14 + 8 unequal charges on the sphere S² with the logarithmic repulsion −ln r

22 classical particles lie on the unit sphere in ℝ³: 14 of kind A with charge q = 1 and 8 of kind B with charge q = 4. A pair at chord distance r has the energy qq′ times −ln r. Enclose the lowest total energy E₀.

Bounds are rounded outwards (lower ones down, upper ones up). Unless stated otherwise, gaps come from the printed bounds, and shares of the gap are rounded so that they add up.

With t = x·y = 1 − r²/2, two unit charges have f(t) = −½ ln(2 − 2t). The zonal polynomials of S² are P₁ = t, P₂ = (3t² − 1)/2, P₃ = (5t³ − 3t)/2, P₄ = (35t⁴ − 30t² + 3)/8, … By the addition theorem, Σ_ij z_i z_j P_k(t_ij) ≥ 0 for any weights z.

First take z = q. Then any h = Σ c_k P_k ≤ f with c₁, c₂, … ≥ 0 gives E₀ ≥ [2116c₀ − 142h(1)]/2, as Σq = 46 and Σq² = 142. That is the Delsarte–Yudin problem for M = 1058/71 ≈ 14.901 equal particles. If their low multipoles vanished, a particle's partners would have Σ t^j = M⟨t^j⟩ − 1, with the uniform average ⟨t^j⟩, that is −1, 3.9671, −1, 1.9803, −1, 1.1288, … The best h of degree m touches f at the nodes t of their Gauss or Radau rule, with weights w, and proves 71 Σ w f. The table uses the unrounded t and w.
m | t (w) | f(t) | lower bound
1 | −0.072 (13.9) | −0.3813 | −376.4
2 | −1 (3.41), 0.230 (10.49) | −0.6931, −0.2159 | −328.8
3 | −0.621 (6.69), 0.438 (7.21) | −0.5882, −0.05846 | −309.4
4 | −1 (1.42), −0.387 (6.68), 0.517 (5.8) | −0.6931, −0.5101, 0.01743 | −304.53
5 | −0.837 (3.05), −0.221 (5.72), 0.550 (5.13) | −0.6507, −0.4464, 0.05235 | −303.27

A single h touches f at the same t for all pairs, whatever their charges. Instead give pairs of the kinds a and b their own h_ab = c_ab + Σ G_k[a, b] P_k ≤ f. If the matrices G_k are positive semidefinite, each multipole term T_k = ½ Σ_ij q_i q_j G_k[a_i, a_j] P_k(t_ij) is nonnegative, and E is a constant plus Σ_pairs qq′(f − h_ab) + Σ T_k. A certificate of degree 4, checked in interval arithmetic, is
h_AA = −0.23037 + 0.6762 P₁ + 0.3005 P₂ + 0.1561 P₃ + 0.0689 P₄
h_AB = −0.2335 + 0.6447 P₁ + 0.26 P₂ + 0.1085 P₃ + 0.0335 P₄
h_BB = −0.24288 + 0.6147 P₁ + 0.225 P₂ + 0.0769 P₃ + 0.0163 P₄
The G_k pass an exact positivity test, with determinants 2.2×10⁻⁵, 1.3×10⁻⁵, 0.00023, 8.2×10⁻⁷. The constant is qq′c_ab for each pair, less ½q² Σ_k G_k[a, a] for each particle:
E₀ ≥ 91 × (−0.23037) + 448 × (−0.2335) + 448 × (−0.24288) − 7 × 1.2017 − 64 × 0.9329 = −302.49941.

Semidefinite programs give the best certificates. The middle columns are the dual optimum's nearest shell with at least 0.05 partners, as t (partners), and are uncertified.
degree | A around A | A around B | B around B | lower bound | seconds
1 | 0.025 (13) | −0.044 (14) | −0.119 (7) | −375.9 | 0.08
2 | 0.366 (10.78) | 0.268 (10.05) | 0.158 (5.47) | −327.9 | 0.1
4 | 0.716 (7.2) | 0.56 (4.5) | 0.39 (3.76) | −302.47 | 0.2
6 | 0.82 (4.06) | 0.609 (4.32) | 0.385 (3.56) | −299.82 | 0.3
8 | 0.842 (2.58) | 0.644 (4.5) | 0.393 (2.96) | −299.125 | 0.4
13 | 0.849 (2.32) | 0.657 (4.15) | 0.407 (2.75) | −298.910 | 0.7
22 | 0.849 (2.55) | 0.658 (3.86) | 0.408 (2.93) | −298.908 | 1.4

The best of 800 numerical descents (point group C1) has its nearest pairs in these ranges (up to four in a row).
pairs | t (partners) | energy of all such pairs
A around A | 0.89 to 0.45 (3.29), 0.33 to 0.17 (1.71), 0.09 to −0.22 (3.57), −0.41 (0.14) | −21.9272
A around B | 0.7 to 0.47 (4.63), 0.29 to 0.11 (2), 0.0002 to −0.02 (0.38), −0.09 to −0.2 (1.38) | −115.4767
B around B | 0.44 to 0.38 (2.5), −0.03 to −0.13 (1.75), −0.27 (0.25), −0.53 to −0.68 (1.5) | −161.3716
So −298.908 ≤ E₀ ≤ −298.775. Relative to the correlation energy (the 108.1 saved over random positions), the gap is 4.2% with a single h of degree 5, and with matrices 71% at degree 1, 27% at 2, 3.4% at 4, 0.97% at 6, 0.32% at 8, 0.12% at 13 and 0.12% at 22.

From unrounded values, the last gap comes from f − h on AB pairs (26%), f − h on AA pairs (20%), T₁₀ (10%), T₇ (9%) and other terms, each no larger (35% in all). In the degree-22 certificate, the top eigenvectors of G₁, G₂, …, times the charges, weight a B 3.74, 3.23, 2.53, 1.69, 0.79, −0.09, −0.85, −1.41 times as much as an A, against the charge ratio 4.